Grand potential of free fermions on the triangular lattice with second neighbours at T = 1

The infinite triangular lattice with second neighbours has a site at each integer (r₁,r₂). Sites that differ by (1,0), (0,1) or (1,−1) share a bond of type 1, and those that differ by (1,1), (2,−1) or (1,−2) share a bond of type 2. Spinless fermions hop with the one-particle matrix h, whose elements are −3 on type 1 and −1 on type 2, with site energies 1 measured from the chemical potential. With Boltzmann's constant 1, bound W = 1/2 − T ln 2 − Ω, where Ω is the grand potential per site.

Bounds are rounded outwards (lower ones down, upper ones up), and the gaps between them come from the printed numbers.

Over h's eigenvalues ε, Ω = ⟨ε⟩/2 − T⟨ln 2cosh(ε/2T)⟩. So W is the mean of g(x) = ln cosh((1/2)√x) over the spectrum of x = h². As a sum of T ln(1 + x/ν²) over Matsubara frequencies ν, g has derivatives of alternating sign. The largest absolute row sum of h is 25, so x ≤ 625.

Summing the squares in a row of hᵏ gives the diagonal of h²ᵏ.
h²: 6×3² + 7×1² = 61; h⁴: 61² + 6×24² + 6×21² + 6×18² + 12×6² + 6×2² + 6×1² = 12229; h⁶: 6×576² + 479² + 6×390² + 6×261² + 12×189² + 6×135² + 6×57² + 12×54² + 6×18² + 12×9² + 12×3² + 6×1² = 4136941.

For k = 0, 1, …, the moments mₖ = ⟨xᵏ⟩ begin 1, 61, 12229, 4136941, 1648891861, 703280835961. The means of (625 − x)xᵏ begin 564, 25896, 3506184, 936696264, 327276577164.

A Gauss, Radau or Lobatto rule replaces the spectrum by a few weighted nodes with the same moments up to order K, fixing none, one or both ends of x's range as nodes. The others are the roots of a polynomial that is orthogonal under the weight which vanishes at those ends. The rule integrates a Hermite interpolant of g, whose remainder has one sign, so rules with a node at 0 give lower bounds and the others upper bounds.
K = 1: Lobatto gives (564/625) g(0) + (61/625) g(625), so W ≥ 1.152.
   Gauss gives g(61), so W ≤ 3.213.
K = 2: Radau gives 0.6957 g(0) + 0.3043 g(12229/61), so W ≥ 1.943.
   Radau gives 0.97395 g(2158/47) + 0.026050 g(625) ≈ 2.626 + 0.308, so W ≤ 2.934.
K = 3: Lobatto gives 0.59638 g(0) + 0.39065 g(135.39) + 0.012973 g(625) ≈ 0 + 2.002 + 0.153, so W ≥ 2.155.
   Gauss, from the roots of 709x² − 282581x + 8567080, gives 0.915954 g(33.0594) + 0.084046 g(365.50) ≈ 2.0013 + 0.7451, so W ≤ 2.747.
K = 4: Radau, from the roots of x² − 486.28x + 29668, gives 0.4124 g(0) + 0.53238 g(71.53) + 0.055256 g(414.7) ≈ 0 + 1.882 + 0.524, so W ≥ 2.406.
   Radau, from the roots of x² − 334.77x + 9154.1, gives 0.89318 g(30.04) + 0.10177 g(304.7) + 0.0050505 g(625) ≈ 1.832 + 0.818 + 0.060, so W ≤ 2.710.

Gaps are relative to the last row's midpoint, W ≈ 2.59, and some odd K are skipped.
K | W ≥ | W ≤ | gap/W
5 | 2.463 | 2.664 | 7.8%
6 | 2.526 | 2.650 | 4.8%
7 | 2.541 | 2.626 | 3.3%
8 | 2.562 | 2.619 | 2.2%
10 | 2.578 | 2.605 | 1.0%
12 | 2.585 | 2.599 | 0.54%
14 | 2.5880 | 2.5949 | 0.27%
16 | 2.5893 | 2.5929 | 0.14%
18 | 2.5901 | 2.5920 | 0.073%
20 | 2.59053 | 2.59149 | 0.037%
These rules and 20 exact moments took 0.3 s. The high-temperature series begins with about 7.625 − 63.69 + 1436 − 43451 ≈ −42071, with growing terms. Over a range of T, K = 8 gives:
T | W ≥ | W ≤
4 | 1.43420 | 1.43432
2 | 2.0705 | 2.0783
1 | 2.562 | 2.619
1/2 | 2.835 | 2.955
1/4 | 2.973 | 3.128

Now reverse the hopping's sign on the (0,1) bonds.
h²: 6×3² + 7×1² = 61; h⁴: 61² + 2×36² + 4×24² + 2×21² + 6×18² + 4×9² + 12×6² + 6×2² + 6×1² = 12229.
The moments become 1, 61, 12229, 3588301, 1203759061, 430338959161, …, first differing at m₃. With the same K for both models, it takes K = 6 to prove that this raises Ω, by W ≤ 2.520 against the old bound, W ≥ 2.526.